A rotor, row by row in Fourier space

(a) A particle on a ring has H = (p − 1/2)² + V on 2π-periodic functions, with p = −i d/dθ and V = −2 cos θ − cos 3θ. Enclose its lowest energy E₀.
(b) As in (a), with V = −6 cos θ − cos 3θ.
(c) As in (a), with V = −10 cos θ − cos 3θ.

Bounds are rounded outwards (lower ones down, upper ones up). Gaps and percentages come from the rounded numbers as printed.

(a) On e^(inθ), H has the diagonal dₙ = (n − 1/2)², with −1 at distance 1 and −1/2 at distance 3. For weights wₙ > 0, 2|ab| ≤ ta² + b²/t with t = wₘ/wₙ on each link shows that H ≥ E if (dₙ − E)wₙ ≥ Σ|Hₙₘ|wₘ, summed over m ≠ n, in every row. Start from w = 1 and raise the weights to the least integers that work.

For E = −3/2 the weights are 2, 4, 4, 2 at n = −1, …, 2, and by symmetry half the rows suffice:
  n = 1: (7/4)·4 = 7 ≥ (4 + 2) + (1/2)(1 + 1) = 7
  n = 2: (15/4)·2 = 15/2 ≥ (4 + 1) + (1/2)(2 + 1) = 13/2
Further out w = 1, the left side is at least 31/4 and the right at most 11/2. So E₀ ≥ −3/2 = −1.5.

For E = −5/4 the weights are 2, 6, 15, 15, 6, 2 at n = −2, …, 3, and by symmetry half the rows suffice:
  n = 1: (3/2)·15 = 45/2 ≥ (15 + 6) + (1/2)(2 + 1) = 45/2
  n = 2: (7/2)·6 = 21 ≥ (15 + 2) + (1/2)(6 + 1) = 41/2
  n = 3: (15/2)·2 = 15 ≥ (6 + 1) + (1/2)(15 + 1) = 15
Further out w = 1, the left side is at least 27/2 and the right at most 11. So E₀ ≥ −5/4 = −1.25.

The amplitudes 1, 2, 5, 13, 13, 5, 2, 1 from n = −3 give E₀ ≤ [49/4 + 25 + 225/4 + 169/4 + 169/4 + 225/4 + 25 + 49/4 − 2(2 + 10 + 65 + 169 + 65 + 10 + 2) − (13 + 26 + 25 + 26 + 13)]/(1 + 4 + 25 + 169 + 169 + 25 + 4 + 1) = −955/796 < −1.199.

So −1.250 ≤ E₀ ≤ −1.199, a gap of 2.9% of the zero-point energy (1.78). Numerically (uncertified) E₀ ≈ −1.2167. On the same scale the lower bounds −1.500 and −1.250 miss it by 16% and 1.9%, and the upper by 0.99%.

(b) On e^(inθ), H has the diagonal dₙ = (n − 1/2)², with −3 at distance 1 and −1/2 at distance 3.

For E = −5 the weights are 2, 4, 6, 6, 4, 2 at n = −2, …, 3, and by symmetry half the rows suffice:
  n = 1: (21/4)·6 = 63/2 ≥ 3(6 + 4) + (1/2)(2 + 1) = 63/2
  n = 2: (29/4)·4 = 29 ≥ 3(6 + 2) + (1/2)(4 + 1) = 53/2
  n = 3: (45/4)·2 = 45/2 ≥ 3(4 + 1) + (1/2)(6 + 1) = 37/2
Further out w = 1, the left side is at least 69/4 and the right at most 25/2. So E₀ ≥ −5.

For E = −14/3 the weights are 2, 4, 10, 25, 43, 43, 25, 10, 4, 2 at n = −4, …, 5, and by symmetry half the rows suffice:
  n = 1: (59/12)·43 = 2537/12 ≥ 3(43 + 25) + (1/2)(10 + 4) = 211
  n = 2: (83/12)·25 = 2075/12 ≥ 3(43 + 10) + (1/2)(25 + 2) = 345/2
  n = 3: (131/12)·10 = 655/6 ≥ 3(25 + 4) + (1/2)(43 + 1) = 109
  n = 4: (203/12)·4 = 203/3 ≥ 3(10 + 2) + (1/2)(43 + 1) = 58
  n = 5: (299/12)·2 = 299/6 ≥ 3(4 + 1) + (1/2)(25 + 1) = 28
Further out w = 1, the left side is at least 419/12 and the right at most 29/2. So E₀ ≥ −14/3 > −4.667.

The amplitudes 1, 3, 7, 12, 12, 7, 3, 1 from n = −3 give E₀ ≤ [49/4 + 225/4 + 441/4 + 36 + 36 + 441/4 + 225/4 + 49/4 − 6(3 + 21 + 84 + 144 + 84 + 21 + 3) − (12 + 36 + 49 + 36 + 12)]/(1 + 9 + 49 + 144 + 144 + 49 + 9 + 1) = −3751/812 < −4.619.

So −4.667 ≤ E₀ ≤ −4.619, a gap of 2.0% of the zero-point energy (2.37). Numerically (uncertified) E₀ ≈ −4.6328. On the same scale the lower bounds −5.000 and −4.667 miss it by 15% and 1.4%, and the upper by 0.58%.

(c) On e^(inθ), H has the diagonal dₙ = (n − 1/2)², with −5 at distance 1 and −1/2 at distance 3.

For E = −17/2 the weights are 2, 4, 6, 6, 4, 2 at n = −2, …, 3, and by symmetry half the rows suffice:
  n = 1: (35/4)·6 = 105/2 ≥ 5(6 + 4) + (1/2)(2 + 1) = 103/2
  n = 2: (43/4)·4 = 43 ≥ 5(6 + 2) + (1/2)(4 + 1) = 85/2
  n = 3: (59/4)·2 = 59/2 ≥ 5(4 + 1) + (1/2)(6 + 1) = 57/2
Further out w = 1, the left side is at least 83/4 and the right at most 37/2. So E₀ ≥ −17/2 = −8.5.

For E = −83/10 the weights are 2, 4, 10, 21, 32, 32, 21, 10, 4, 2 at n = −4, …, 5, and by symmetry half the rows suffice:
  n = 1: (171/20)·32 = 1368/5 ≥ 5(32 + 21) + (1/2)(10 + 4) = 272
  n = 2: (211/20)·21 = 4431/20 ≥ 5(32 + 10) + (1/2)(21 + 2) = 443/2
  n = 3: (291/20)·10 = 291/2 ≥ 5(21 + 4) + (1/2)(32 + 1) = 283/2
  n = 4: (411/20)·4 = 411/5 ≥ 5(10 + 2) + (1/2)(32 + 1) = 153/2
  n = 5: (571/20)·2 = 571/10 ≥ 5(4 + 1) + (1/2)(21 + 1) = 36
Further out w = 1, the left side is at least 771/20 and the right at most 41/2. So E₀ ≥ −83/10 = −8.3.

The amplitudes 1, 3, 7, 11, 11, 7, 3, 1 from n = −3 give E₀ ≤ [49/4 + 225/4 + 441/4 + 121/4 + 121/4 + 441/4 + 225/4 + 49/4 − 10(3 + 21 + 77 + 121 + 77 + 21 + 3) − (11 + 33 + 49 + 33 + 11)]/(1 + 9 + 49 + 121 + 121 + 49 + 9 + 1) = −983/120 < −8.191.

So −8.300 ≤ E₀ ≤ −8.191, a gap of 3.9% of the zero-point energy (2.79). Numerically (uncertified) E₀ ≈ −8.2121. On the same scale the lower bounds −8.500 and −8.300 miss it by 10% and 3.2%, and the upper by 0.76%.